The best shape of cluster for the t–J model on the square-kagome lattice at n = 3/4

Spin-½ electrons move on an infinite two-dimensional lattice with sites A, B, C, D, E and F in each cell, and the operators c are projected so that no site is doubly occupied. Each cell's bonds, with the far end's cell offset in brackets, are of two types:
  α: A–B, A–C, B–D, C–D
  β: A–E, A–F, B–E, C–F, E–C(1,0), E–D(1,0), F–B(0,1), F–D(0,1)
Each site has four bonds.

  H = Σ_bonds [−t T_ij + J(S_i·S_j − (1/4) n_i n_j)],

with T_ij = Σ_σ (c†_iσ c_jσ + h.c.), n_i = n_i↑ + n_i↓ and S_i the spin at i. Here t = −1 and J = 1.5. There are n = 3/4 electrons per site, or 9/2 per cell, and e is the ground-state energy per site.

Which of these clusters of five sites gives the highest lower bound on e? Sites are named by position, so B10 is site B of cell (1,0).
  (a) A00 E00 A10 C10 E10
  (b) A00 B00 F00 B01 E01
  (c) A00 B00 F00 A01 B01
  (d) A01 B01 E01 F10 D11
  (e) A00 B00 C00 E00 C10
  (f) E00 A10 B10 C10 E10
  (g) A00 B00 E00 C10 D10
  (h) A00 B00 C00 E00 F00
  (i) A00 B00 C00 D00 E00

Bounds are rounded outwards (lower ones down, upper ones up), and a tiny safety margin can shift even round values. Gaps come from the printed numbers.

Averaging a ground state over the lattice's symmetries keeps its energy and gives equivalent terms equal means. The equivalent sites are A ~ B ~ C ~ D and E ~ F. So if a cluster operator h has the same total coefficient, for each type of term, as one cell of H − μ Σ n_i, then 6e − 4.5μ = ⟨h⟩, which is at least the lowest level λ of h over all sectors of particle number and Sᶻ. Each bound has its own best μ, and a cluster's means refer to a mixture of the lowest states of h with the right density. A cell has four α bonds and eight β bonds, so with the sites numbered as listed, equal weights are:
cluster | bonds | shape | weight of a bond (α, β) | of a site (A, E)
(a) | α 34, β 12 24 35 | path | 4, 8/3 | 4/3, 1
(b) | α 12, β 13 34 45 | path | 4, 8/3 | 4/3, 1
(c) | α 12 45, β 13 35 | path | 2, 4 | 1, 2
(d) | α 12, β 13 23 35 45 | triangle, two dangling sites | 4, 2 | 4/3, 1
(e) | α 12 13, β 14 24 45 | triangle, two dangling sites | 2, 8/3 | 1, 2
(f) | α 23 24, β 14 25 35 | triangle, two dangling sites | 2, 8/3 | 4/3, 1
(g) | α 12 45, β 13 23 34 35 | two triangles | 2, 2 | 1, 2
(h) | α 12 13, β 14 15 24 35 | two triangles | 2, 2 | 4/3, 1
(i) | α 12 13 24 34, β 15 25 | triangle, 4-ring | 1, 4 | 1, 2

Upper bounds come from trial states. Uncorrelated sites, filled at random, have energy −27/64. A Fermi sea with one fixed spin direction on each site in a doubled cell (a net spin of 0.04 per site, densities that differ by up to 0.38 on equivalent sites) gives e ≤ −1.0171. Separate strips holding 11/12 of the bonds, in matrix-product states of bond dimension 120, give e ≤ −1.3372. A gap is the distance from a lower bound to −1.3372, relative to the energy −27/64 + 1.3372 ≈ 0.9153 gained over the uncorrelated sites.

Each bound is at its best μ. N lists the particle numbers in one optimal mixture, with uncertified probabilities.
cluster | equal weights | optimized weights | gap | N | seconds
(a) | −2.1704 | −2.1247 | 86% | 3 (0.24), 4 (0.76) | 0.2
(b) | −2.2054 | −2.1398 | 88% | 3 (0.25), 4 (0.75) | 0.2
(c) | −2.1322 | −2.1286 | 86% | 3 (0.22), 4 (0.78) | <0.1
(d) | −1.9170 | −1.6226 | 31% | 3 (0.29), 4 (0.71) | 0.1
(e) | −1.8366 | −1.5843 | 27% | 3 (0.28), 4 (0.72) | 0.2
(f) | −1.8489 | −1.6233 | 31% | 3 (0.22), 4 (0.78) | 0.3
(g) | −1.6251 | −1.6251 | 31% | 4 | <0.1
(h) | −1.6029 | −1.5498 | 23% | 3 (0.21), 4 (0.79) | 0.1
(i) | −1.9650 | −1.6180 | 31% | 3 (0.26), 4 (0.74) | 0.2

Cluster (h) is best either way. Reweighting helps (i) most, by 0.3470.

The weights of (b), at μ = −0.88, round to
  h = 4 T_12 + 4.29 T_13 + 2.97 T_34 + 0.74 T_45 + 6 S_1·S_2 + 7.53 S_1·S_3 + 4.58 S_3·S_4 − 0.11 S_4·S_5 − 1.5 n_1 n_2 − 3.04 n_1 n_3 − 0.13 n_3 n_4 + 0.17 n_4 n_5 + 3.73 n_1 + 0.73 n_2 − 0.94 n_4 + 2.31 n_3 − 0.55 n_5.
With 0, 1, 2, … electrons the lowest levels are about 0.00, −4.28, −7.98, −8.879, −8.879, −8.46. The proved minimum gives e ≥ [−8.8789 − 0.88 × 4.5]/6 ≥ −2.1399. A separate certificate, not shown, has less rounded coefficients, and its own minimum over all particle numbers gives −2.1398.

The weights of (e), at μ = −0.13, round to
  h = 3.73 T_12 + 0.27 T_13 + 4.01 T_14 + 3.75 T_24 + 0.24 T_45 + 5.02 S_1·S_2 + 0.98 S_1·S_3 + 5.73 S_1·S_4 + 5.14 S_2·S_4 + 1.13 S_4·S_5 − 5.33 n_1 n_2 + 3.83 n_1 n_3 − 1.46 n_1 n_4 − 5.45 n_2 n_4 + 3.91 n_4 n_5 + 0.1 n_1 + 7.5 n_2 − 3.51 n_3 − 3.57 n_5 + 0.26 n_4.
The levels are about 0.00, −3.98, −8.11, −8.921, −8.924, −8.63. The proved minimum gives e ≥ [−8.9243 − 0.13 × 4.5]/6 ≥ −1.5849. A separate certificate with less rounded coefficients gives −1.5843.

For (h), at μ = −0.31, h is the sum over rows of the coefficient times the average of the operators.
operators | equal share | mean at equal shares (uncertified) | optimized coefficient, rounded
T_ij on β bonds, total 8:
  T_14, T_15 | 1/2 | −0.28 | 4.12
  T_24, T_35 | 1/2 | −0.02 | 3.88
S_i·S_j on β bonds, total 12:
  S_1·S_4, S_1·S_5 | 1/2 | −0.17 | 7.63
  S_2·S_4, S_3·S_5 | 1/2 | −0.46 | 4.37
n_i n_j on β bonds, total −3:
  n_1 n_4, n_1 n_5 | 1/2 | 0.45 | 3.29
  n_2 n_4, n_3 n_5 | 1/2 | 0.62 | −6.29
n_i on A, B, C and D, total 1.24:
  n_1 | 1/3 | 0.57 | −3.68
  n_2, n_3 | 2/3 | 0.74 | 4.92
The terms that leave no choice add 4(T_12 + T_13)/2 + 6(S_1·S_2 + S_1·S_3)/2 − 1.5(n_1 n_2 + n_1 n_3)/2 + 0.62(n_4 + n_5)/2.
The levels are about 0.00, −5.59, −7.27, −7.902, −7.905, −7.33. The proved minimum gives e ≥ [−7.9050 − 0.31 × 4.5]/6 = −1.5500. A separate certificate with less rounded coefficients gives −1.5498. Equal weights let ⟨S_1·S_4⟩ exceed ⟨S_2·S_4⟩ by 0.29, and the optimum brings both to about −0.25.

The gap 0.2126 of (h) splits among the terms of H by the difference of their uncertified means:
term | coefficient per site | mean in the bound | in the best trial state | part of the gap
T_ij on α bonds | 2/3 | −0.4313 | −0.2273 | 0.136
T_ij on β bonds | 4/3 | −0.2273 | −0.2637 | −0.049
S_i·S_j on α bonds | 1 | −0.0867 | −0.2059 | −0.119
n_i n_j on α bonds | −0.25 | 0.4233 | 0.5603 | −0.034
S_i·S_j on β bonds | 2 | −0.2475 | −0.1171 | 0.261
n_i n_j on β bonds | −0.5 | 0.5434 | 0.5079 | 0.018

Two shapes can share H, each adding its own λ. Pairing (h) with (g) gives −1.5390 and with (i) −1.5486, and pairing it with (a), (b), (c), (d), (e) or (f) gains nothing at this precision.

Result: −1.5390 ≤ e ≤ −1.3372, a gap of 22%. The lower bound comes from pairing (h) with (g), by a separate certificate that is not shown. The best mean-field energy found, −1.0171, is too high by 0.3201 to 0.5219.

With J set to zero, the optimized bounds become (a) −0.9443, (b) −0.9501, (c) −0.9465, (d) −0.9464, (e) −0.9110, (f) −0.9359, (g) −0.9121, (h) −0.8936 and (i) −0.9370, so the lead is unchanged.